A particle in a polyomino of 20 squares

· A B C D E
· F G H I J
K L M N O ·
P Q R S T ·

A to T are unit squares. Bound the lowest eigenvalue λ of the continuum −∇² in the lettered region, with ψ = 0 on its walls. Which shared edges matter most to the lower bound?

Bounds are rounded outwards (lower ones down, upper ones up). Gaps and losses come from the printed bounds.

Enlarging the region lowers λ, so the enclosing 6×4 box gives λ ≥ π²(1/36 + 1/16) ≥ 0.8910. Rounding it into a disc of the same area 20 also lowers it (Faber–Krahn), so λ ≥ 2.4048²π/20 ≥ 0.9084. Along a wall-to-wall chord of length ℓ, the kinetic energy is at least π²/ℓ² per unit probability. Summed over the axis-parallel chords through a point, 1/ℓ² is 1/25 + 1/16 = 41/400 in A, B, C, D, F, G, H, I, L, M, N, O, Q, R, S and T; 1/25 + 1/4 = 29/100 in E, J, K and P. So λ ≥ 41π²/400 ≥ 1.011.

The inscribed 4×4 rectangle ABCDFGHILMNOQRST gives λ ≤ π²/8 ≤ 1.234. A better trial state mixes the normalized ground states of three rectangles, each extended by zero: u₁ on ABCDFGHILMNOQRST (4×4, level 1.234), u₂ on ABCDEFGHIJ (5×2, level 2.863) and u₃ on KLMNOPQRST (5×2, level 2.863). Where they overlap, (∫uᵢuⱼ, ∫∇uᵢ·∇uⱼ) is (0.558, 0.565) for u₁u₂ and u₁u₃. These are rounded to the safe side, and ψ = 50u₁ + 3u₂ + 3u₃ has ∫ψ² ≥ 2852.8 and ∫|∇ψ|² ≤ 3475.534, so λ ≤ 1.219.

Hersch's method gives each shared edge its own number p, and adds p∫ψ² over that edge to the energy on one side and −p∫ψ² on the other, which changes nothing in total. Each square then separates into intervals with these Robin coefficients at their ends (∞ at walls), and λ is at least the lowest square's level. The table gives each interval's two coefficients and its ground state, with rounded constants and coordinates measured within the square, and adds up the exact levels, each rounded down.

square | x ends: ground state | y ends: ground state | level ≥
A | (∞, −0.79): sin(0.777x) | (−0.82, ∞): sin(0.722(1−y)) | 0.604 + 0.520 = 1.124
B | (0.79, −0.05): cos(0.747x − 0.81) | (−0.81, ∞): sin(0.741(1−y)) | 0.557 + 0.548 = 1.105
C | (0.05, 0.42): cos(0.650x − 0.077) | (−0.76, ∞): sin(0.828(1−y)) | 0.422 + 0.686 = 1.108
D | (−0.42, 0.98): sin(0.353(1−x) + 0.35) | (−0.65, ∞): sin(0.990(1−y)) | 0.124 + 0.979 = 1.103
E | (−0.98, ∞): sin(0.244(1−x)) | (−0.62, ∞): sin(1.03(1−y)) | 0.059 + 1.057 = 1.116
F | (∞, −0.66): sin(0.976x) | (−0.35, 0.82): sin(0.397(1−y) + 0.45) | 0.953 + 0.157 = 1.110
G | (0.66, −0.01): cos(0.725x − 0.74) | (−0.04, 0.81): cos(0.763y + 0.052) | 0.525 + 0.582 = 1.107
H | (0.01, 0.52): cos(0.673x − 0.015) | (0.04, 0.76): cos(0.806y − 0.050) | 0.452 + 0.649 = 1.101
I | (−0.52, 1.71): sin(0.463(1−x) + 0.26) | (0.35, 0.65): cos(0.952y − 0.35) | 0.214 + 0.905 = 1.119
J | (−1.71, ∞): sinh(1.57(1−x)) | (∞, 0.62): sin(1.89y) | −2.457 + 3.564 = 1.107
K | (∞, −1.71): sinh(1.57x) | (0.62, ∞): sin(1.89(1−y)) | −2.457 + 3.564 = 1.107
L | (1.71, −0.52): sin(0.463x + 0.26) | (0.65, 0.35): cos(0.952y − 0.60) | 0.214 + 0.905 = 1.119
M | (0.52, 0.01): cos(0.673x − 0.66) | (0.76, 0.04): cos(0.806y − 0.76) | 0.452 + 0.649 = 1.101
N | (−0.01, 0.66): cos(0.725x + 0.014) | (0.81, −0.04): cos(0.763y − 0.82) | 0.525 + 0.582 = 1.107
O | (−0.66, ∞): sin(0.976(1−x)) | (0.82, −0.35): sin(0.397y + 0.45) | 0.953 + 0.157 = 1.110
P | (∞, −0.98): sin(0.244x) | (∞, −0.62): sin(1.03y) | 0.059 + 1.057 = 1.116
Q | (0.98, −0.42): sin(0.353x + 0.35) | (∞, −0.65): sin(0.990y) | 0.124 + 0.979 = 1.103
R | (0.42, 0.05): cos(0.650x − 0.57) | (∞, −0.76): sin(0.828y) | 0.422 + 0.686 = 1.108
S | (−0.05, 0.79): cos(0.747x + 0.067) | (∞, −0.81): sin(0.741y) | 0.557 + 0.548 = 1.105
T | (−0.79, ∞): sin(0.777(1−x)) | (∞, −0.82): sin(0.722y) | 0.604 + 0.520 = 1.124

Hence λ ≥ 1.101, set by H and M. Subdividing tightens this. Each row below uses the optimal p on its grid for the lower bound, and Rayleigh–Ritz with piecewise biquadratic functions for the upper one. Graded parts grow as 1:3:5:… from both ends.

parts per side | numbers p | functions | lower | upper | gap/upper | time
1 | 30 | 61 | 1.107 | 1.141 | 3.0% | 10 ms
2 equal | 140 | 281 | 1.121 | 1.138 | 1.5% | 20 ms
4 equal | 600 | 1201 | 1.1286 | 1.1359 | 0.64% | 60 ms
8 equal | 2480 | 4961 | 1.1322 | 1.1354 | 0.28% | 0.3 s
8 graded | 2480 | 4961 | 1.1333 | 1.1351 | 0.16% | 0.3 s
16 graded | 10080 | 20161 | 1.13455 | 1.13504 | 0.043% | 1.6 s

The certificate's 1.101 closes 73% of the gap between the chords' 1.011 and the upper bound 1.13504.

The undivided squares give 1.107 with optimal p. Here one edge at a time is held at p = 0, a plain Neumann cut, and the others are re-optimized.

edge | size of its best p | λ ≥ | loss
B–G or N–S | 0.81 | 1.032 | 0.075
C–H or M–R | 0.76 | 1.034 | 0.073
I–J or K–L | 1.71 | 1.046 | 0.061
F–G or N–O | 0.66 | 1.051 | 0.056
H–I or L–M | 0.53 | 1.062 | 0.045
D–I or L–Q | 0.65 | 1.083 | 0.024
A–F or O–T | 0.82 | 1.094 | 0.013
A–B or S–T | 0.80 | 1.095 | 0.012
F–L or I–O | 0.36 | 1.097 | 0.010
D–E or P–Q | 0.98 | 1.100 | 0.007
C–D or Q–R | 0.42 | 1.102 | 0.005
E–J or K–P | 0.63 | 1.105 | 0.002
G–M or H–N | 0.03 | 1.107 | <0.001
G–H or M–N | 0.02 | 1.107 | <0.001

No other edge costs more than the last row. The largest p, 1.71 at I–J (tied with one other), isn't the most needed: its two squares hold 5.7% of the best trial state, and those of B–G hold 18%.